Stability against breakup of charges (−1, −1, −1, +4, −1) of masses (5, 5, 2, 1.5, 1)

Five point charges move in continuous three-dimensional space, with H = Σ pᵢ²/2mᵢ + Σᵢ<ⱼ qᵢqⱼ/rᵢⱼ and ħ = 1. Particles 1 to 5 have charges −1, −1, −1, +4, −1 and masses 5, 5, 2, 1.5, 1. E is the bottom of the spectrum, at zero total momentum, with identical particles symmetric in space. Labels such as 14 name groups of particles. Is there a bound state, and by how much?

All bounds are rounded outwards (lower ones down, upper ones up). Percentages come from the printed numbers and, except the first trial function's, are rounded down.

By the HVZ theorem the continuum starts at the lowest breakup into two fragments. A trial energy proves binding only against lower bounds on those. A fragment with no attraction counts as 0, and a pair with attraction −g/r and ν = 1/mᵢ + 1/mⱼ has −g²/(2ν). Triples are bounded below by a verified local energy (Barta) or by their pairs, and quadruples by a splitting into triples. Upper bounds come from Gaussians or from their own breakups. Rounded outwards:
14, 24: g = 4, ν = 13/15, energy [−9.2308, −9.2307]
34: g = 4, ν = 7/6, energy [−6.8572, −6.8571]
45: g = 4, ν = 5/3, energy −4.8
124: [−17.6433, −17.6200], at least 90% below its pair 14
134, 234: [−14.8378, −14.8167], at least 60% below its pair 14
145, 245: [−12.8086, −12.7597], at least 38% below its pair 14
345: [−10.3334, −10.3137], at least 50% below its pair 34
1234: [−21.5031, −20.9810]
1245: [−19.7973, −19.4832]
1345, 2345: [−17.0385, −16.7725]

The breakups, up to symmetry, are:
fragments | their charges | energy
1234 + 5 | +1, −1 | [−21.5031, −20.9810]
1245 + 3 | +1, −1 | [−19.7973, −19.4832]
124 + 35 | +2, −2 | [−17.6433, −17.6200]
1345 + 2 | +1, −1 | [−17.0385, −16.7725]
134 + 25 | +2, −2 | [−14.8378, −14.8167]
145 + 23 | +2, −2 | [−12.8086, −12.7597]
345 + 12 | +2, −2 | [−10.3334, −10.3137]
135 + 24 | −3, +3 | [−9.2308, −9.2307]
125 + 34 | −3, +3 | [−6.8572, −6.8571]
123 + 45 | −3, +3 | −4.8
1235 + 4 | −4, +4 | 0
The lowest is 1234 + 5. If the lowest breakup has oppositely charged fragments, their 1/r tail binds them. Here every breakup is of that type. So the system is bound whatever a trial function gives.

A first trial function is exp(−Σ aᵢⱼrᵢⱼ²), with a₁₄ = a₂₄ = 4.7, a₃₄ = 1.4, a₄₅ = 0.16 and the rest zero. Its kinetic energy is (3/2)Σaν ≈ (3/2)(2 × 4.7 × 13/15 + 1.4 × 7/6 + 0.16 × 5/3) ≈ 15.07. Each ⟨1/r⟩ is √(8/(πΩ)), where Ω is the pair's resistance in a network of conductances aᵢⱼ: Ω₁₂ = 0.4255, Ω₁₃ = Ω₂₃ = 0.9271, Ω₁₄ = Ω₂₄ = 0.2128, Ω₁₅ = Ω₂₅ = 6.463, Ω₃₄ = 0.7143, Ω₃₅ = 6.964, Ω₄₅ = 6.250. The potential energy is 2.446 + 2 × 1.657 − 8 × 3.459 + 2 × 0.6277 − 4 × 1.888 + 0.6047 − 4 × 0.6383 ≈ −30.16. The total, about −15.09, is 30% short of −21.5031.

Sums of such Gaussians, symmetrized and with every aᵢⱼ locally optimized as a random search adds terms, under a growing cap on their widths, give in ball arithmetic the upper bounds U. Margins are relative, and rounded down.
Gaussians | U | margin below −21.5031 | below −20.9810 (no proof) | seconds
1 | −18.81 | −12.6% | −10.4% | 0.02
4 | −21.03 | −2.21% | 0.233% | 0.1
12 | −21.42 | −0.387% | 2.09% | 0.7
35 | −21.5748 | 0.333% | 2.83% | 2.0
100 | −21.6041 | 0.469% | 2.96% | 5.9
300 | −21.6080 | 0.487% | 2.98% | 32

U first passes −21.5031 with 35 Gaussians. The system is bound, by at least 0.104. A separate splitting of H into triples gives E ≥ −22.559, so the binding energy is at most 1.58.

In the last trial state (⟨1/r⟩ is rounded so as to raise the energy, and ⟨r⟩ is uncertified):
pairs | qᵢqⱼ | ⟨1/r⟩ | ⟨r⟩ | ⟨r⟩ of the pair alone
12 | +1 | 3.5745 | 0.367 | –
13, 23 | +1 | 2.4533 | 0.554 | –
14, 24 | −4 | 4.7704 | 0.310 | 0.325
15, 25 | +1 | 1.1811 | 1.27 | –
34 | −4 | 2.9654 | 0.513 | 0.438
35 | +1 | 1.0352 | 1.37 | –
45 | −4 | 1.2672 | 1.25 | 0.625